A copper complex with 4 nuclei, in a field

An electron spin 1/2 has H = 9 Sᶻ + Σ A S·I (model values, MHz) with 1 × ⁶³Cu (I = 3/2, A = 6), 1 × ¹⁴N (I = 1, A = 5) and 2 × ¹H (I = 1/2, A = 4). Bound the lowest energy E at M = Sᶻ + Σ Iᶻ = −2, 0 and 2.

Bounds are rounded outwards (lower ones down, upper ones up), and the pieces' minima and the coefficients in Hψ/ψ are rounded down. Gains and percentages come from the printed bounds.

A star of bonds has no sign problem, so by Perron–Frobenius each group's total spin K is maximal in the lowest state, K = (3/2, 1, 1). Give each a piece A S·K + βSᶻ − μm, with m = Sᶻ + Kᶻ. These sum to H − μM if Σβ = 9 + 2μ, and then E ≥ μM + the sum of their minima. Their lower Breit–Rabi levels are −A/4 − μm − ½√(A²(K+½)² + 2Aβm + β²), or AK/2 ± β/2 − μm in the stretched states m = ±(K+½). With μ = 0, β = (3, 3, 3) gives E ≥ −8.374 − 5.730 − 4.775 = −18.879 at every M.

Barta's bound is E ≥ min Hψ/ψ for any ψ > 0, with the off-diagonal elements made negative. View a group as 2K qubits with n up, and take ψ = Π zⁿ. To the diagonal energy, flip-flops add −Σ|A|z(2K − n)/2 with the electron up, and −Σ|A|n/(2z) with it down.

M = −2. The basis state Sᶻ = 1/2, Kᶻ = (−3/2, −1, 0) gives E ≤ (9 − 6×3/2 − 5×1)/2 = −2.5. With μ = −1 the minima are:
  A = 6, β = 4, at m = 0: −1.5 − ½√(12² + 4²) ≥ −7.825
  A = 5, β = 2, at m = −1/2: −1.25 − 0.5 − ½√(7.5² − 10 + 2²) ≥ −5.295
  A = 4, β = 1, at m = −1/2: −1 − 0.5 − ½√(6² − 4 + 1²) ≥ −4.373
So E ≥ −7.825 − 5.295 − 4.373 + 2 = −15.493. With z = (0.622, 0.47, 0.344), Hψ/ψ is at least:
  electron up, Σn = 1: −13.824 + 4.866n₁ + 3.675n₂ + 2.688n₃, least at (0, 0, 1): −11.136
  electron down, Σn = 2: 4.5 − 7.824n₁ − 7.82n₂ − 7.814n₃, least at (2, 0, 0): −11.148
So E ≥ −11.148 by Barta. Diagonalizing 9 states certifies [−10.3363, −10.3362], with ⟨Kᶻ⟩ ≈ (−0.75, −0.59, −0.69).

M = 0. The basis state Sᶻ = −1/2, Kᶻ = (3/2, 0, −1) gives E ≤ −(9 + 6×3/2 − 4×1)/2 = −7. With μ = −0.73 the minima are:
  A = 6, β = 2.9, at m = 0: −1.5 − ½√(12² + 2.9²) ≥ −7.673
  A = 5, β = 2.3, at m = 1/2: −1.25 + 0.365 − ½√(7.5² + 11.5 + 2.3²) ≥ −5.159
  A = 4, β = 2.34, at m = 1/2: −1 + 0.365 − ½√(6² + 9.36 + 2.34²) ≥ −4.200
So E ≥ −7.673 − 5.159 − 4.200 = −17.032. With z = (1.47, 1.47, 1), Hψ/ψ is at least:
  electron up, Σn = 3: −29.08 + 7.41n₁ + 6.175n₂ + 4n₃, least at (0, 1, 2): −14.905
  electron down, Σn = 4: 4.5 − 5.041n₁ − 4.201n₂ − 4n₃, least at (3, 1, 0): −14.824
So E ≥ −14.905 by Barta. Diagonalizing 16 states certifies [−12.6157, −12.6156], with ⟨Kᶻ⟩ ≈ (0.25, 0.06, −0.11).

M = 2. The basis state Sᶻ = −1/2, Kᶻ = (3/2, 1, 0) gives E ≤ −(9 + 6×3/2 + 5×1)/2 = −11.5. With μ = −0.7 the minima are:
  A = 6, β = 3.1, at m = 1: −1.5 + 0.7 − ½√(12² + 37.2 + 3.1²) ≥ −7.707
  A = 5, β = 2.3, at m = 1/2: −1.25 + 0.35 − ½√(7.5² + 11.5 + 2.3²) ≥ −5.174
  A = 4, β = 2.2, at m = −1/2: −1 − 0.35 − ½√(6² − 8.8 + 2.2²) ≥ −4.181
So E ≥ −7.707 − 5.174 − 4.181 − 1.4 = −18.462. With z = (3.79, 4.75, 6.19), Hψ/ψ is at least:
  electron up, Σn = 5: −87.12 + 14.37n₁ + 14.375n₂ + 14.38n₃, least at (3, 2, 0): −15.26
  electron down, Σn = 6: 4.5 − 3.792n₁ − 3.027n₂ − 2.324n₃, least at (3, 2, 1): −15.254
So E ≥ −15.26 by Barta. Diagonalizing 9 states certifies [−14.4853, −14.4852], with ⟨Kᶻ⟩ ≈ (1.09, 0.69, 0.59).

Each bound's distance from the upper end of E's enclosure, relative to that end's gain below the basis state. The last two bounds optimize a log ψ that is quadratic in the n's:
M | gain | pieces | Barta | quadratic, lower | quadratic, upper
−2 | 7.8362 | 66% | 10% | −10.3363 (<0.01%) | −10.3362 (<0.01%)
0 | 5.6156 | 79% | 41% | −12.644 (0.51%) | −12.6155 (<0.01%)
2 | 2.9852 | 133% | 26% | −14.4853 (<0.01%) | −14.4852 (<0.01%)